The monomer–dimer gas on a two-dimensional net with coordination 2, 3 and 4

The infinite net has sites A, B, C and D in each cell (r₁,r₂). The bonds are A–B, A–B(−1,0), A–D(0,−1), B–C, C–D, D–D(1,0) and their translates, where a bare letter means cell 0. Dimers cover bonds, no two sharing a site, with activity z = 1. Bound the pressure p = lim (ln Z)/N per site.

Bounds are rounded outwards (lower ones down, upper ones up). Gaps and percentages come from the printed numbers.

By Heilmann–Lieb the matching polynomial's roots are real, with squares x ≤ 4(4 − 1) = 12. So p is the mean of g(x) = ½ ln(1 + x), whose derivatives alternate in sign. By Godsil, ⟨xᵏ⟩ counts closed walks of length 2k on the tree of self-avoiding paths.

From A, the paths of 1, 2, … steps number 3, 7, 13, 30, 60, and the closed walks of 2, 4, … steps 3, 3² + 2×2 + 3 = 16, 3³ + 2×3×7 + 2×2² + 3² + 13 = 99, then 667 and 4758.
From B, the paths of 1, 2, … steps number 3, 5, 13, 28, 58, and the closed walks of 2, 4, … steps 3, 3² + 2×2 + 1 = 14, 3³ + 2×3×5 + 2×2² + 1² + 13 = 79, then 499 and 3398.
From C, the paths of 1, 2, … steps number 2, 5, 12, 26, 50, and the closed walks of 2, 4, … steps 2, 2² + 2 + 3 = 9, 2³ + 2×2×5 + 2² + 3² + 12 = 53, then 356 and 2571.
From D, the paths of 1, 2, … steps number 4, 9, 18, 34, 66, and the closed walks of 2, 4, … steps 4, 4² + 2 + 1 + 2×3 = 25, 4³ + 2×4×9 + 2² + 1² + 2×3² + 18 = 177, then 1326 and 10255.
With one ring of 5 bonds per cell, the mean first departs from that on the tree of all non-reversing paths at k = 5: 5248 − 10×1/4 = 10491/2.

For k = 0, 1, …, the moments mₖ = ⟨xᵏ⟩ begin 1, 3, 16, 102, 712, 10491/2, 40018, 625379/2. The means of (12 − x)xᵏ begin 9, 20, 90, 512, 6597/2, 22928.

A Gauss, Radau or Lobatto rule replaces the spectrum by a few weighted nodes with the same moments up to order K, fixing none, one or both ends of x's range as nodes. The others are the roots of a polynomial that is orthogonal under the weight which vanishes at those ends. The rule integrates a Hermite interpolant of g, whose remainder has one sign, so rules with a node at 0 give lower bounds and the others upper bounds.
K = 1: Lobatto gives (3/4) g(0) + (1/4) g(12), so p ≥ 0.320.
   Gauss gives g(3), so p ≤ 0.694.
K = 2: Radau gives (7/16) g(0) + (9/16) g(16/3), so p ≥ 0.519.
   Radau gives (81/88) g(20/9) + (7/88) g(12) ≈ 0.5385 + 0.1020, so p ≤ 0.641.
K = 3: Lobatto gives (41/108) g(0) + (16/27) g(9/2) + (1/36) g(12) ≈ 0 + 0.5051 + 0.0356, so p ≥ 0.540.
   Gauss, from the roots of 7x² − 54x + 50, gives 0.6541 g((27 − √379)/7) + 0.3459 g((27 + √379)/7) ≈ 0.239 + 0.352, so p ≤ 0.591.
K = 4: Radau, from the roots of 25x² − 252x + 494, gives (69/247) g(0) + 0.49338 g(2.665) + 0.22727 g(7.415) ≈ 0 + 0.320 + 0.242, so p ≥ 0.562.
   Radau, from the roots of 205x² − 1404x + 1070, gives 0.5950 g(0.8735) + 0.39491 g(5.975) + (69/6871) g(12) ≈ 0.187 + 0.384 + 0.013, so p ≤ 0.584.
K = 5: Lobatto, from the roots of 2140x² − 19890x + 34721, gives 0.2575 g(0) + 0.47209 g(2.3295) + 0.26704 g(6.9649) + 0.003361 g(12) ≈ 0 + 0.28392 + 0.27706 + 0.00431, so p ≥ 0.5652.
   Gauss, from the roots of 184x³ − 2247x² + 6662x − 2802, gives 0.45335 g(0.50214) + 0.381016 g(3.86659) + 0.1656362 g(7.843226) ≈ 0.092232 + 0.301459 + 0.180515, so p ≤ 0.5743.
K = 6: Radau, from the roots of 1868x³ − 26944x² + 109285x − 110096, gives 0.2072 g(0) + 0.3757 g(1.512) + 0.2880 g(4.813) + 0.1291 g(8.099) ≈ 0 + 0.1730 + 0.2535 + 0.1425, so p ≥ 0.5690.
   Radau, from the roots of 47684x³ − 548432x² + 1494415x − 549292, gives 0.42393 g(0.43411) + 0.38121 g(3.5123) + 0.19376 g(7.5549) + 0.0010962 g(12) ≈ 0.0764 + 0.2872 + 0.2080 + 0.0014, so p ≤ 0.5730.

Gaps are relative to the last row's midpoint, p ≈ 0.571, and some odd K are skipped.
K | p ≥ | p ≤ | gap/p
6 | 0.5690 | 0.5730 | 0.70%
7 | 0.5695 | 0.5713 | 0.32%
8 | 0.57021 | 0.57104 | 0.15%
10 | 0.57046 | 0.57065 | 0.033%
12 | 0.570522 | 0.570563 | 0.0072%
14 | 0.5705352 | 0.5705446 | 0.0016%
16 | 0.5705380 | 0.5705403 | 0.00040%
These rules and 16 exact moments took 0.2 s. The Mayer series begins 3/2 − 4 + 17 − 89 ≈ −74.50, with growing terms. At K = 8, knowing only x ≤ 24 gives p ≤ 0.57117, and having no ceiling p ≤ 0.57129, which multiply the gap by 1.2 and 1.3.

The covered share of the sites is ρ = ⟨zx/(1 + zx)⟩. Its derivatives in x alternate too, and the rules without the top node are Padé approximants. These are the first few.
ρ ≤ 3z/(1 + 3z) = 0.7500
ρ ≥ 9z/(3 + 16z) ≥ 0.4736
ρ ≤ (21z + 50z²)/(7 + 54z + 50z²) ≤ 0.6397
ρ ≥ (75z + 356z²)/(25 + 252z + 494z²) ≥ 0.5590
ρ ≤ (552z + 3797z² + 2802z³)/(184 + 2247z + 6662z² + 2802z³) ≤ 0.6012
K = 16 gives 0.586470 ≤ ρ ≤ 0.586495. The Bethe approximation, which ignores rings, gives p ≈ 0.57066, and that lies 0.021% of p above the upper bound.